Density-matrix bounds for singlet AsH₂⁺ as its As–H bonds stretch, (6e, 6o)

The model geometry, chosen for the singlet, is C2v, with these bond lengths in Å: each As–H 1.53. Angle: H1–As–H2 91°. From there As–H1 and As–H2 are set to r = 1.3, 1.53, 1.8, 2.2, 2.6, 3.1 and 3.8 Å, the pieces moving rigidly. At each point H is the Coulomb Hamiltonian of 6 electrons in the 6 natural orbitals of a ¹A₁ CASSCF/cc-pVDZ solution, with 14 inner orbitals (7 a₁, 1 a₂, 3 b₁, 3 b₂) kept full. This finite model is defined by its integrals in double precision, and its lower bounds say nothing about the continuum.

Orbitals at 1.53 Å (C2v labels; main atomic weights):
1 (a₁): σ(As–H); As 4s 45%, H 1s 38%
2 (b₂): σ(As–H); H 1s 49%, As 4p 48%
3 (a₁): on As; As 4p 51%, As 4s 42%
4 (b₁): As 4pπ
5 (b₂): σ*(As–H); As 4p 49%, H 1s 49%
6 (a₁): σ*(As–H); H 1s 52%, As 4p 31%

E(r) is H's lowest singlet eigenvalue, in millihartree (mEh) from −2234.981 hartree. The correlation energy will mean its depth below the restricted Hartree–Fock solution of H that is reached from Φ, the closed-shell determinant of these orbitals with most weight in that state. How do the lower bounds hold up along this path, and do MP2 or coupled cluster fall below them?

Energy bounds are rounded outwards (lower ones down, upper ones up), and MP2, CCSD and CCSD(T) energies towards E. The bounds' gaps, and the percentages that follow, come from the printed numbers.

⟨H⟩ is linear in the one- and two-electron density matrices (the moments), so its minimum under conditions that every state obeys is a lower bound, here certified in interval arithmetic. The minimizing moments are called the optimum. With annihilators a, occupations n = a†a and their total N, ⟨B†B⟩ ≥ 0 for any linear combination B of monomials aa (D), a†a† (Q) or a†a (G). For aaa (T1) or a†aa (T2), the three-electron terms cancel in ⟨B†B + BB†⟩ ≥ 0. The moments are spin-invariant, and obey the sum rules ⟨X(N − 6)⟩ = ⟨XS_z⟩ = 0 for X = 1 or a†a.

Full CI gives the trial state Ψ (¹A₁), which is numerically exact, so the gaps below are the lower bounds' own slack.
r | natural occupations | weight of Φ | correlation energy | E ≤
1.3 Å | 1.99 1.98 1.93 0.06 0.02 0.01 | 0.95 | 47.0 | 0.826
1.53 Å | 1.98 1.97 1.93 0.06 0.03 0.03 | 0.94 | 55.0 | −55.273
1.8 Å | 1.97 1.94 1.92 0.07 0.06 0.05 | 0.92 | 69.6 | −27.387
2.2 Å | 1.97 1.84 1.84 0.16 0.15 0.04 | 0.83 | 103 | 51.226
2.6 Å | 1.97 1.65 1.65 0.35 0.34 0.04 | 0.67 | 154 | 110.244
3.1 Å | 1.97 1.36 1.36 0.64 0.64 0.03 | 0.43 | 232 | 142.514
3.8 Å | 1.97 1.12 1.12 0.88 0.88 0.03 | 0.26 | 314 | 152.073

Lower bounds, with each gap as a share of the correlation energy:
r | DQ | DQG | DQG+T1 | DQG+T1+T2
1.3 Å | −36.5 (79%) | −3.88 (10%) | −0.073 (1.9%) | 0.809 (0.036%)
1.53 Å | −92.9 (68%) | −59.45 (7.6%) | −56.075 (1.5%) | −55.295 (0.040%)
1.8 Å | −78.2 (73%) | −32.08 (6.7%) | −28.378 (1.4%) | −27.431 (0.063%)
2.2 Å | −31.0 (80%) | 45.26 (5.8%) | 49.639 (1.5%) | 51.089 (0.13%)
2.6 Å | −25.6 (88%) | 103.23 (4.6%) | 108.16 (1.4%) | 109.955 (0.19%)
3.1 Å | −45.1 (81%) | 136.75 (2.5%) | 141.104 (0.61%) | 142.302 (0.091%)
3.8 Å | −65 (69%) | 149.12 (0.94%) | 151.889 (0.059%) | 152.034 (0.012%)
mean seconds | 0.08 | 0.1 | 0.2 | 0.8

Next is the DQG optimum, uncertified. An eigenvalue is the least value of a condition's mean square over B with coefficients of norm 1 (– if above −10⁻⁵).
r | DQG gap | largest difference from Ψ's occupations | T1 eigenvalue | T2 eigenvalue | gap closed by T1
1.3 Å | 4.706 | 0.010 | −0.0048 | −0.0067 | 81%
1.53 Å | 4.177 | 0.0088 | −0.0064 | −0.0079 | 81%
1.8 Å | 4.693 | 0.010 | −0.0093 | −0.012 | 79%
2.2 Å | 5.966 | 0.015 | −0.020 | −0.027 | 73%
2.6 Å | 7.014 | 0.016 | −0.030 | −0.047 | 70%
3.1 Å | 5.764 | 0.028 | −0.054 | −0.088 | 76%
3.8 Å | 2.953 | 0.028 | −0.068 | −0.11 | 94%

At 1.53 Å, Ψ has the leading weights |222000⟩ 0.941, |220200⟩ 0.026, |112011⟩ 0.0068 (digits are occupations of that point's natural orbitals, in order). The DQG optimum violates T2, for example on orbitals 1 [σ(As–H)] and 5, 6 [σ*(As–H)]. Take B₁ = a†₆↓a₅↑a₁↓ and B₂ = a†₅↓a₆↑a₁↓ (braces are anticommutators).
rounded mean of | Ψ | DQG
{B₁†, B₁} = n₁↓n₅↑(1−n₆↓) + (1−n₁↓)(1−n₅↑)n₆↓ = n₆↓ + n₁↓n₅↑ − n₁↓n₆↓ − n₅↑n₆↓ | 0.0128 | 0.0145
{B₂†, B₂} = n₁↓(1−n₅↓)n₆↑ + (1−n₁↓)n₅↓(1−n₆↑) | 0.0049 | 0.0005
{B₁†, B₂} = −[n₁↓ + (1−n₁↓)]a†₅↑a†₅↓a₆↓a₆↑ = −a†₅↑a†₅↓a₆↓a₆↑ | −0.0076 | −0.0070
In the last column the cross term's size exceeds the Cauchy–Schwarz limit √(0.0145×0.0005) = 0.0027. For B = B₁ + 2B₂, ⟨B†B + BB†⟩ = 0.0145 + 4×0.0005 − 4×0.0070 = −0.0115, against 0.0020 in Ψ. Alone, this 2×2 block gives E ≥ −59.00, closing 11% of the gap.

That optimum also violates T1, for example on orbitals 2 [σ(As–H)], 3 [on As], 4 [As 4pπ] and 5 [σ*(As–H)]. Take B₁ = a₅↑a₄↓a₄↑, B₂ = a₅↑a₃↓a₃↑ and B₃ = a₅↑a₂↓a₂↑.
rounded mean of | Ψ | DQG
{B₁†, B₁} = n₄↑n₄↓n₅↑ + (1−n₄↑)(1−n₄↓)(1−n₅↑) = 1 − n₄↑ − n₄↓ − n₅↑ + n₄↑n₄↓ + n₄↑n₅↑ + n₄↓n₅↑ | 0.9544 | 0.9563
{B₂†, B₂} = n₃↑n₃↓n₅↑ + (1−n₃↑)(1−n₃↓)(1−n₅↑) | 0.0375 | 0.0325
{B₃†, B₃} = n₂↑n₂↓n₅↑ + (1−n₂↑)(1−n₂↓)(1−n₅↑) | 0.0071 | 0.0047
{B₁†, B₂} = [n₅↑ + (1−n₅↑)]a†₄↑a†₄↓a₃↓a₃↑ = a†₄↑a†₄↓a₃↓a₃↑ | −0.1597 | −0.1675
{B₁†, B₃} = [n₅↑ + (1−n₅↑)]a†₄↑a†₄↓a₂↓a₂↑ = a†₄↑a†₄↓a₂↓a₂↑ | −0.0051 | 0.0043
{B₂†, B₃} = [n₅↑ + (1−n₅↑)]a†₃↑a†₃↓a₂↓a₂↑ = a†₃↑a†₃↓a₂↓a₂↑ | 0.0063 | 0.0070
For B = B₁ + 5B₂ − 5B₃, the last column gives ⟨B†B + BB†⟩ = 0.9563 + 25×0.0325 + 25×0.0047 − 10×0.1675 − 10×0.0043 − 50×0.0070 = −0.1817, against 0.2084 in Ψ. Alone, this 3×3 block gives E ≥ −59.31, closing 3.4% of the gap.

At 2.6 Å, where the DQG gap is largest in mEh, Ψ has the leading weights |222000⟩ 0.670, |211110⟩ 0.133, |220200⟩ 0.064. The DQG optimum violates T2, for example on orbitals 3 [σ(As–H)] and 4, 5 [σ*(As–H)]. Take B₁ = a†₄↓a₅↑a₃↓ and B₂ = a†₅↓a₄↑a₃↓.
rounded mean of | Ψ | DQG
{B₁†, B₁} = n₃↓(1−n₄↓)n₅↑ + (1−n₃↓)n₄↓(1−n₅↑) = n₄↓ − n₃↓n₄↓ + n₃↓n₅↑ − n₄↓n₅↑ | 0.130 | 0.156
{B₂†, B₂} = n₃↓n₄↑(1−n₅↓) + (1−n₃↓)(1−n₄↑)n₅↓ | 0.029 | −0.004
{B₁†, B₂} = −[n₃↓ + (1−n₃↓)]a†₅↑a†₅↓a₄↓a₄↑ = −a†₅↑a†₅↓a₄↓a₄↑ | −0.058 | −0.058
The last column's −0.004 for B₂ is already impossible, and the cross term makes it worse. For B = B₁ + 2B₂, ⟨B†B + BB†⟩ = 0.156 − 4×0.004 − 4×0.058 = −0.092, against 0.014 in Ψ. Alone, this 2×2 block gives E ≥ 104.06, closing 12% of the gap.

That optimum also violates T1, for example on orbitals 2, 3 [σ(As–H)] and 4 [σ*(As–H)]. Take B₁ = a₄↑a₂↓a₂↑ and B₂ = a₄↑a₃↓a₃↑.
rounded mean of | Ψ | DQG
{B₁†, B₁} = n₂↑n₂↓n₄↑ + (1−n₂↑)(1−n₂↓)(1−n₄↑) = 1 − n₂↑ − n₂↓ − n₄↑ + n₂↑n₂↓ + n₂↑n₄↑ + n₂↓n₄↑ | 0.129 | 0.146
{B₂†, B₂} = n₃↑n₃↓n₄↑ + (1−n₃↑)(1−n₃↓)(1−n₄↑) | 0.027 | 0.000
{B₁†, B₂} = [n₄↑ + (1−n₄↑)]a†₂↑a†₂↓a₃↓a₃↑ = a†₂↑a†₂↓a₃↓a₃↑ | 0.058 | 0.063
In the last column B₂ has a mean square of about zero, which by Cauchy–Schwarz leaves no room for such a cross term. For B = B₁ − 2B₂, ⟨B†B + BB†⟩ = 0.146 + 4×0.000 − 4×0.063 = −0.106, against 0.005 in Ψ. Alone, this 2×2 block gives E ≥ 103.87, closing 9.1% of the gap.

At 3.8 Å, Ψ has the leading weights |222000⟩ 0.256, |211110⟩ 0.241, |220200⟩ 0.176. The DQG optimum violates T2, for example on orbitals 2 [σ(As–H)] and 4, 5 [σ*(As–H)]. Take B₁ = a†₅↓a₄↑a₂↑ and B₂ = a†₄↓a₅↑a₂↑.
rounded mean of | Ψ | DQG
{B₁†, B₁} = n₂↑n₄↑(1−n₅↓) + (1−n₂↑)(1−n₄↑)n₅↓ = n₅↓ + n₂↑n₄↑ − n₂↑n₅↓ − n₄↑n₅↓ | 0.358 | 0.253
{B₂†, B₂} = n₂↑(1−n₄↓)n₅↑ + (1−n₂↑)n₄↓(1−n₅↑) | 0.000 | −0.006
{B₁†, B₂} = −[n₂↑ + (1−n₂↑)]a†₄↑a†₄↓a₅↓a₅↑ = −a†₄↑a†₄↓a₅↓a₅↑ | −0.010 | −0.115
The last column's −0.006 for B₂ is already impossible, and the cross term makes it worse. For B = B₁ + 2B₂, ⟨B†B + BB†⟩ = 0.253 − 4×0.006 − 4×0.115 = −0.231, against 0.318 in Ψ. Alone, this 2×2 block, the better of two tried, gives E ≥ 149.23, closing 3.7% of the gap.

MP2, CCSD (iterated from the CISD amplitudes) and CCSD(T) are floating-point values for the same H, on the restricted Hartree–Fock solution that Φ relaxes to. A value below a lower bound is marked with the first rung that shows it. A – means that the method was not run, the reference being too poor, or did not converge. Unmarked values lie above E.
r | HOMO–LUMO gap (hartree) | MP2 | CCSD | CCSD(T)
1.3 Å | 0.53 | 18.7 | 0.929 | 0.873
1.53 Å | 0.52 | −33.6 | −55.156 | −55.210
1.8 Å | 0.50 | 1.4 | −27.221 | −27.290
2.2 Å | 0.45 | 97.5 | 51.44 | 51.349
2.6 Å | 0.35 | 182.4 | 109.23 < DQG+T1+T2 | 109.17 < DQG+T1+T2
3.1 Å | 0.25 | 246.6 | 130.1 < DQG | 130.7 < DQG
3.8 Å | 0.12 | 274.5 | – | –
CCSD is below this H's exact energy at 2.6 Å and 3.1 Å, at 3.1 Å by at least 142.302 − 130.1 = 12.202 mEh (5.3% of the correlation energy). CCSD(T) is below this H's exact energy at 2.6 Å and 3.1 Å, at 3.1 Å by at least 142.302 − 130.7 = 11.602 mEh (5.0% of the correlation energy).

One point's lower bound and another's upper bound enclose E(3.8 Å) − E(1.53 Å), which the trial energies put at 207.346.
conditions | at least | at most | width over that
DQG | 149.12 − (−55.273) = 204.393 | 152.073 − (−59.45) = 211.523 | 3.4%
DQG+T1 | 151.889 − (−55.273) = 207.162 | 152.073 − (−56.075) = 208.148 | 0.48%
DQG+T1+T2 | 152.034 − (−55.273) = 207.307 | 152.073 − (−55.295) = 207.368 | 0.029%
DQG proves that 1.53 Å is the lowest of these points in this orbital space, whereas DQ cannot rule out 1.8 Å or 3.8 Å.